Lowest energy at 5/2 flux quanta per cell in a hexagonal lattice with plane group p3

A spinless charge in the infinite plane has H = (−i∇ − A)² + V, with

V = −0.05 C₁ − 0.05 C₂ + 0.05 C₃
C₁ = cos x + cos y + cos(x − y)
C₂ = sin x − sin y − sin(x − y)
C₃ = sin(3x − y) − sin(2x − 3y) − sin(x + 2y)

The coordinates are the phases bᵢ·r of the cell's reciprocal basis, so ∇² = ∂x² + ∂x∂y + ∂y², with energies in units of ħ²b₁²/2m. Reciprocal vectors G = (h, j) have integer entries, and |G|² = h² + hj + j². Lengths are in units of 1/b₁. The field B = curl A is uniform, and B times the cell's area is 2π × 5/2. Bound the bottom E₀ of the spectrum.

Bounds are rounded outwards (lower ones down, upper ones up) unless marked ≈, and the factors exp(−X/2) and √(1 − exp(−X)) below are rounded up. Percentages come from the printed numbers.

The cell's area is 4π²/√0.75, so B ≈ 0.34458056, and without V the Landau levels are (2n + 1)B. Term by term V ≥ −(0.05×3 + 0.05×3 + 0.05×3) = −0.45, and subdividing the cell proves V ≥ v = −0.201. Hence E₀ ≥ B + v ≥ 0.1435. By the diamagnetic inequality, E₀ is also at least its value with no field, which plane waves put above −0.0077. To mix the two, let K = (−i∇ − A)² ≥ B and write H = 0.9K + (0.1K + V). The bracket is at least the bottom of −0.1∇² + V, which plane waves put above −0.0524. So E₀ ≥ 0.9B − 0.0524 ≥ 0.2577, better than either.

Let P project on the lowest Landau level. It turns a wave exp(iG·r) into exp(−X/2) times a unitary, with X = |G|²/2B. These are the waves of V and V²:

wave | G² | sum of coefficients' sizes ≤ | X | exp(−X/2) ≤
C₁ | 1 | 3 | 1.451 | 0.485
C₂ | 1 | 3 | 1.451 | 0.485
C₃ | 7 | 3 | 10.2 | 0.007
C₄ = cos(2x − y) + cos(x − 2y) + cos(x + y) | 3 | 3 | 4.35 | 0.114
C₅ = sin(2x − y) − sin(x − 2y) − sin(x + y) | 3 | 3 | 4.35 | 0.114
C₆ = cos 2x + cos 2y + cos(2x − 2y) | 4 | 3 | 5.804 | 0.055
C₈ = cos(3x − y) + cos(2x − 3y) + cos(x + 2y) | 7 | 3 | 10.2 | 0.007
C₉ = cos(3x − 2y) + cos(2x + y) + cos(x − 3y) | 7 | 3 | 10.2 | 0.007
C₁₀ = sin(3x − 2y) − sin(2x + y) − sin(x − 3y) | 7 | 3 | 10.2 | 0.007
C₁₁ = cos 3x + cos 3y + cos(3x − 3y) | 9 | 3 | 13.1 | 0.002
C₁₂ = sin 3x − sin 3y − sin(3x − 3y) | 9 | 3 | 13.1 | 0.002
C₁₃ = cos(4x − 2y) + cos(2x − 4y) + cos(2x + 2y) | 12 | 3 | 17.4 | 0.001
C₁₄ = sin(4x − 2y) − sin(2x − 4y) − sin(2x + 2y) | 12 | 3 | 17.4 | 0.001
C₁₅ = cos(4x − y) + cos(3x − 4y) + cos(x + 3y) | 13 | 3 | 18.9 | 0.001
C₁₆ = sin(4x − y) − sin(3x − 4y) − sin(x + 3y) | 13 | 3 | 18.9 | 0.001
C₁₇ = cos(5x − 4y) + cos(4x + y) + cos(x − 5y) | 21 | 3 | 30.5 | 0.001
C₁₈ = cos(6x − 2y) + cos(4x − 6y) + cos(2x + 4y) | 28 | 3 | 40.6 | 0.001

So ‖PVP‖ ≤ 0.15×0.485 + 0.15×0.485 + 0.15×0.007 = 0.14655. Each wave leaks out of the level with amplitude √(1 − exp(−X)), so the squared coupling to higher levels is at most (0.15×0.876 + 0.15×0.876 + 0.15×1)² ≤ 0.1705. It's also at most ‖PV²P‖, and
V² = 0.01125 − 0.005 C₂ + 0.0025 C₄ − 0.0025 C₅ + 0.0025 C₆ − 0.0025 C₈ + 0.0025 C₉ − 0.0025 C₁₀ − 0.0025 C₁₁ − 0.0025 C₁₂ − 0.0025 C₁₃ − 0.0025 C₁₄ + 0.0025 C₁₅ − 0.0025 C₁₆ + 0.0025 C₁₇ − 0.00125 C₁₈
makes that at most 0.01125 + 0.015×0.485 + 0.0075×0.114 + 0.0075×0.114 + 0.0075×0.055 + 0.0075×0.007 + 0.0075×0.007 + 0.0075×0.007 + 0.0075×0.002 + 0.0075×0.002 + 0.0075×0.001 + 0.0075×0.001 + 0.0075×0.001 + 0.0075×0.001 + 0.0075×0.001 + 0.00375×0.001 ≤ 0.0209. The two blocks of H are at least B − 0.14655 ≥ 0.19803 and 3B + v ≥ 0.83274. The 2×2 matrix with that diagonal and squared coupling 0.0209 gives E₀ ≥ 0.1666, which is no improvement. From above, the level's Gaussian state damps each wave by exp(−X). Centred at (0, 0)π, where C₁ ≈ 3.00, C₂ ≈ 0 and C₃ ≈ 0, it gives E₀ ≤ 0.3095.

The unitaries for (1, 0) and (0, 1) commute up to exp(±2πi × 2/5), so they reduce to 5×5 clock and shift matrices, times phases exp(iθ₁) and exp(iθ₂). Now let P keep N levels. At each θ, Ritz's method gives an upper bound. Any E < (2N + 1)B + v is a lower one if no eigenvalue falls below it on subtracting [PV²P − (PVP)²]/[(2N + 1)B + v − E] (Schur). The best state's energy is stationary in θ, so a grid of half-spacing δ misses it by at most ½Σ|V(G)|(|h| + |j|)²δ² ≈ 1.46δ², an allowance that the lower bounds include.

N | (2N + 1)B + v | E₀ ≥ | E₀ ≤ | width/(B − E₀) | allowance for θ | time
1 | 0.83 | 0.2812 | 0.2932 | 22% | 0.00020 | 0.95 s
2 | 1.52 | 0.2873 | 0.2920 | 8.7% | 2.2×10⁻⁵ | 1.7 s
4 | 2.90 | 0.2895 | 0.2913 | 3.3% | 2.2×10⁻⁵ | 1.9 s
8 | 5.66 | 0.29029 | 0.29085 | 1.0% | 2.4×10⁻⁶ | 6.7 s
20 | 13.93 | 0.2904486 | 0.2904523 | 0.0068% | 2.4×10⁻⁶ | 37 s

So 0.2904486 ≤ E₀ ≤ 0.2904523, and the lattice lowers the energy by between 0.0541282 and 0.0541320. The lowest level's upper bound alone finds 95% of the proved 0.0541282. At other fields:

flux quanta | B | E₀ | B − E₀
0 | 0 | [−0.0077, −0.0076] | [0.0076, 0.0077]
2 | 0.27566 | [0.2251, 0.2253] | [0.0503, 0.0506]
5/2 | 0.34458056 | [0.2904486, 0.2904523] | [0.0541282, 0.0541320]
6 | 0.82699 | [0.7406, 0.7409] | [0.0860, 0.0864]